Sharing out the kinetic energy in HeH₃⁴⁺ as a piece of the square lattice

Nuclei 1–4, of charges 2, 1, 1, 1, are fixed in the xy plane at (0,0), (0,1), (1,1) and (2,1), in units of 0.8. An electron in ℝ³, at distances r₁, …, r₄ from them, has H = −½Δ − 2/r₁ − 1/r₂ − 1/r₃ − 1/r₄ in atomic units. How well do fragments of fewer than 4 nuclei bound its ground energy E from below?

Bounds are rounded outwards (lower ones down, upper ones up). Gaps, and the percentages of them closed, come from the printed bounds.

The point group is Cs, and no two sites are equivalent. The distances are
site | to 1 | to 2 | to 3 | to 4
1 | 0 | 0.8 | 1.13 | 1.79
2 | 0.8 | 0 | 0.8 | 1.6
3 | 1.13 | 0.8 | 0 | 0.8
4 | 1.79 | 1.6 | 0.8 | 0

If H is an average of Hamiltonians with charges on fewer sites, E is at least the average of their ground energies, since H's ground state is a trial state for each of these fragments. Single atoms do best with charge 5 each and the weights 2/5, 1/5, 1/5 and 1/5, which gives E ≥ −12.5. For more sites, a search with linear programs picks weights, and charges in steps of 0.5. Pairs are certified in spheroidal coordinates, larger fragments by Birman–Schwinger.

With nearest-neighbour pairs:
−½Δ − 3/r₁ − 1.5/r₂ (sites 0.8 apart) ≥ −6.463, weight 2/3
−½Δ − 3/r₃ − 3/r₄ (sites 0.8 apart) ≥ −9.119, weight 1/3
The charges add up: (2/3)(3) = 2 on {1}; (2/3)(1.5) = 1 on {2}; (1/3)(3) = 1 on {3}; (1/3)(3) = 1 on {4}. So E ≥ −(2/3)(6.463) − (1/3)(9.119) ≥ −7.349.

With all pairs:
−½Δ − 2.5/r₁ − 2.5/r₂ (sites 0.8 apart) ≥ −6.892, weight 1/5
−½Δ − 2.5/r₁ − 2.5/r₃ (sites 1.13 apart) ≥ −5.856, weight 2/5
−½Δ − 2.5/r₁ − 2.5/r₄ (sites 1.79 apart) ≥ −4.739, weight 1/5
−½Δ − 2.5/r₂ − 2.5/r₄ (sites 1.6 apart) ≥ −4.976, weight 1/5
The charges add up: (1/5)(2.5) + (2/5)(2.5) + (1/5)(2.5) = 2 on {1}; (1/5)(2.5) + (1/5)(2.5) = 1 on {2}; (2/5)(2.5) = 1 on {3}; (1/5)(2.5) + (1/5)(2.5) = 1 on {4}. So E ≥ −(1/5)(6.892) − (2/5)(5.856) − (1/5)(4.739) − (1/5)(4.976) ≥ −5.664.

With triples:
−½Δ − 2/r₁ − 1/r₂ − 1.5/r₃ (sites 0.8, 1.13, 0.8 apart) ≥ −4.866, weight 1/2
−½Δ − 2/r₁ − 1.5/r₂ − 2.5/r₄ (sites 0.8, 1.79, 1.6 apart) ≥ −5.649, weight 1/3
−½Δ − 2/r₁ − 1.5/r₃ − 1/r₄ (sites 1.13, 1.79, 0.8 apart) ≥ −4.258, weight 1/6
The charges add up: (1/2)(2) + (1/3)(2) + (1/6)(2) = 2 on {1}; (1/2)(1) + (1/3)(1.5) = 1 on {2}; (1/2)(1.5) + (1/6)(1.5) = 1 on {3}; (1/3)(2.5) + (1/6)(1) = 1 on {4}. So E ≥ −(1/2)(4.866) − (1/3)(5.649) − (1/6)(4.258) ≥ −5.026.

All 4 nuclei together, with 11 Sturmian shells each, give −4.934 ≤ E ≤ −4.922 in 1.4 s. Gaps are measured from −4.922.
fragments | site sets tried | lower | gap/(−E) | previous gap closed | added time
atoms | 4 | −12.5 | 154% | – | –
nearest-neighbour pairs | 3 | −7.349 | 49% | 68% | 0.2 s
all pairs | 6 | −5.664 | 15% | 69% | 0.1 s
triples | 4 | −5.026 | 2.1% | 86% | 11 s

By weight, the chosen pairs are 1.29 apart, against 1.15 over all 6 pairs. Searching again without one pair takes −5.664 to −6.402 for {1,3}, −6.125 for {1,4}, −6.049 for {1,2} and −5.804 for {2,4}. The pair bound lets each fragment choose its own state, with these uncertified moments:
state | ⟨−½Δ⟩ | ⟨1/r⟩ at 1 | ⟨1/r⟩ at 2 | ⟨1/r⟩ at 3 | ⟨1/r⟩ at 4
{1,2}, charges 2.5, 2.5 | 3.76 | 2.13 | 2.13 | – | –
{1,3}, charges 2.5, 2.5 | 3.05 | 1.78 | – | 1.78 | –
{1,4}, charges 2.5, 2.5 | 2.73 | 1.49 | – | – | 1.49
{2,4}, charges 2.5, 2.5 | 2.74 | – | 1.54 | – | 1.54
all 4 | 2.2 | 1.85 | 1.49 | 1.23 | 0.706
On average they pay 3.07 of kinetic energy for 8.73 of attraction, where the real state pays 2.2 for 7.1.

The nuclei repel by at least 8.510, so the −7.349 from nearest-neighbour pairs, unlike the atoms' bound, puts this geometry above −2, the energy of He⁺ and 3 distant bare nuclei.